Moment hierarchy for the spin-5/2 Heisenberg model on the bond-decorated square-octagon lattice, J = (1, 1)

Spins 5/2 sit on the infinite square-octagon lattice with an extra site on every bond. Its 2D cell has ten sites (A1 to A4, B1 to B4, C1, C2), and C1(0,1) is C1 shifted by (0,1) cells. Each cell's twelve bonds form two symmetry classes:
class 1, J₁ = 1: A1–B1, A1–B2, A2–B1, A2–B3, A3–B3, A3–B4, A4–B2, A4–B4 (making octagons)
class 2, J₂ = 1: A1–C1, A2–C2, A3–C1(0,1), A4–C2(1,0) (making three-site paths)
H = Σ J Sᵢ·Sⱼ counts each bond once, with ħ = 1. Bound the ground-state energy per site, e.

Bounds and proved ranges are rounded outwards (lower ends down, upper ends up), and a tiny safety margin can shift even round values. Gaps and percentages come from the printed numbers.

Let c₁, c₂ be the means of ⟨S·S⟩ over each class. Then e = 0.8 c₁ + 0.4 c₂. Squares give a first bound. Their four-spin terms cancel by S×S = iS, and an unbonded pair is given its extreme S·S.
Let S be A1's spin, and L₁ the sum over B1, B2 and L₂ the spin of C1. For U = −8.5 S − 2.5 L₁ − 2.5 L₂ + iS×(L₁ + L₂) and V = 21.2 + S·(L₁ + L₂),
  0 ≤ U†·U + V² = 1081.6275 + 95.9 S·L₁ + 95.9 S·L₂ + 15L₁² + 30L₁·L₂ + 15L₂².
On average S·L₁ = 2c₁, S·L₂ = c₂, L₁² ≤ 30, L₁·L₂ ≤ 12.5 and L₂² = 8.75, so 191.8 c₁ + 95.9 c₂ ≥ −2037.8775.
Multiplying by 0.004171 gives e ≥ −8.49999 + R, with the remainder R = 0.000003 c₁ + 0.000002 c₂ (rounded away from zero). Since c₁ ≥ −35/4 and c₂ ≥ −35/4, R ≥ −0.00005. So e ≥ −8.5001.

Any state bounds e from above. These repeat a unit along the given cell vectors, perhaps with commuting or disjoint gates on top, so that interval arithmetic can evaluate them on the infinite lattice.
optimized unit | repeated by | e ≤
ten unentangled spins | (1,0) (0,1) | −7.5 + 10⁻⁶
ten spins with 12 commuting gates exp(−iθSᶻSᶻ), one a bond, in local axes | (1,0) (0,1) | −8.1233
two 6-site and two 4-site clusters | (1,0) (0,2) | −7.9806
two 6-site and two 4-site clusters joined by six 2-site gates | (1,1) (1,−1) | −8.1937

The matrix ⟨P†Q⟩ over any list of operators is positive semidefinite in every state. A ground state averaged over symmetries keeps its energy, so entries can be equated under translations and 8 point operations, and many vanish or coincide by spin symmetries and time reversal. Optimizing over the remaining entries, or moments, is a semidefinite program, whose dual certificate is verified in interval arithmetic. Lists are centred on A1, B1 and C1, with 1 included, and reach is the sum of an operator's sites' distances from the centre, in bonds. For example, with A1, B1, C1 as sites 0 to 2, the matrix's real part, summed over components, includes
P \ Q | S₀ | S₁ | S₂ | iS₀×S₁ | iS₀×S₂
S₀ | 35/4 | c₁ | c₂ | −c₁ | −c₂
S₁ | c₁ | 35/4 | ⟨S₁·S₂⟩ | c₁ | 0
S₂ | c₂ | ⟨S₁·S₂⟩ | 35/4 | 0 | c₂
iS₀×S₁ | −c₁ | c₁ | 0 | 1225/16 − c₁ − ⟨(S₀·S₁)²⟩ | (35/4)⟨S₁·S₂⟩ − Re⟨(S₀·S₁)(S₀·S₂)⟩
iS₀×S₂ | −c₂ | 0 | c₂ | (35/4)⟨S₁·S₂⟩ − Re⟨(S₀·S₁)(S₀·S₂)⟩ | 1225/16 − c₂ − ⟨(S₀·S₂)²⟩

rung | operators added (how many at each centre) | moments | e ≥ | relative gap to −8.1937 | uncertified c₁, c₂ | seconds
1 | Sᵢ to reach 1 (4+3+3) | 6 | −10.5001 | 28% | −8.75, −8.75 | <0.1
2 | Sᵢ to reach 8 (61+63+63) | 176 | −10.5001 | 28% | −8.75, −8.75 | 0.1
3 | Sᵢ·Sⱼ on bonds to reach 7 (18+18+18) | 231 | −10.5001 | 28% | −8.75, −8.75 | 0.1
4 | Sᵢ×Sⱼ on bonds to reach 11 (36+36+36) | 459 | −8.4189 | 2.7% | −7.02, −7.01 | 0.6
5 | rank-2 SᵢSⱼ on bonds to reach 7 (18+18+18) | 459 | −8.4189 | 2.7% | −7.02, −7.01 | 0.6
6 | products of spins two steps apart to reach 4 (36+33+33) | 895 | −8.3381 | 1.8% | −6.95, −6.94 | 1
7 | three-spin products to reach 3 (24+20+20) | 1396 | −8.3178 | 1.5% | −6.93, −6.93 | 2
8 | Sᵢ·Sⱼ on bonds to reach 13 (51+48+46); Sᵢ×Sⱼ on bonds to reach 15 (66+66+66); rank-2 SᵢSⱼ on bonds to reach 13 (51+48+46); products of spins two steps apart to reach 12 (186+186+177); three-spin products to reach 10 (88+80+76) | 4460 | −8.3137 | 1.5% | −6.93, −6.92 | 47
Rank 2 is the symmetric traceless part of the tensor product, and pairs two steps apart get all three products. Three-spin products live on connected triples, as Sᵢ(Sⱼ·Sₖ) and Sᵢ·(Sⱼ×Sₖ). The levels of a two-arm star require 2c₁ ≥ −15, but rungs 1, 2 and 3 have −17.50, −17.50 and −17.50. Rung 4 has −14.04.

Starting from rung 7's −8.3178, each group of operators is either dropped or extended by one shell, and the extensions' gains were used to choose rung 8:
operators | e ≥ if dropped | next reach (how many) | moments | e ≥ if extended
Sᵢ | −8.3648 | not run | – | –
Sᵢ·Sⱼ on bonds | −8.3271 | 9 (27+24+26) | 1456 | −8.3178
Sᵢ×Sⱼ on bonds | −8.4519 | 13 (51+48+46) | 1563 | −8.3175
rank-2 SᵢSⱼ on bonds | −8.3178 | 9 (27+24+26) | 1456 | −8.3178
products of spins two steps apart | −8.3275 | 6 (66+60+57) | 1625 | −8.3161
three-spin products | −8.3381 | 5 (24+28+28) | 1478 | −8.3177
Dropping Sᵢ×Sⱼ on bonds costs most, 0.1341 or 108% of that rung's gap. Of the extensions that were run, that of products of spins two steps apart gains most, 0.0017 or 1.4% of that rung's gap.

Rung 8 raises the −8.5001 worked out above to −8.3137, with a separate certificate that isn't printed. So −8.3137 ≤ e ≤ −8.1937, which is 0.6937 to 0.8137 below the unentangled state's −7.5. Quantum Monte Carlo on 1000 sites at temperature 1/20 gives an uncertified −8.2915 ± 0.0014, 19% of the way from the lower bound to the upper. Minimizing and maximizing a mean under rung 7 and e ≤ −8.1937 bounds it too.
symmetry-averaged mean | rung 8, uncertified | best trial state | proved range
c₁ | −6.931 | −6.851 | −7.141 to −6.573
c₂ | −6.921 | −6.783 | −7.339 to −6.202
S·S on A1–A2 (2 steps) | 5.572 | not run | 4.466 to 6.124
S·S on A1–A3(0,−1) (2 steps) | 5.537 | not run | 3.827 to 6.198 (valid, but the solve stopped short)
S·S on A1–B3 (3 steps) | −5.498 | not run | −6.402 to −3.937
S·S on A1–C2 (3 steps) | −5.444 | not run | −6.314 to −4.010
S·S on A1–A3 (4 steps) | 5.204 | not run | not run

At other values of J₂, rung 7 and a state with commuting gates, its repeating unit and angles chosen afresh for each row, give these bounds, beside the rung's uncertified means:
J₂ | e ≥ | e ≤ | relative gap | c₁ | c₂ | S·S on A1–A2
0.25 | −6.3349 | −6.1403 | 3.2% | −7.16 | −6.04 | 5.78
0.5 | −6.9665 | −6.7871 | 2.6% | −7.08 | −6.52 | 5.73
0.75 | −7.6324 | −7.4502 | 2.4% | −7.00 | −6.77 | 5.66
1.25 | −9.0160 | −8.8033 | 2.4% | −6.88 | −7.03 | 5.52
1.5 | −9.7231 | −9.4882 | 2.5% | −6.82 | −7.11 | 5.46
2 | −11.1556 | −10.8685 | 2.6% | −6.73 | −7.21 | 5.35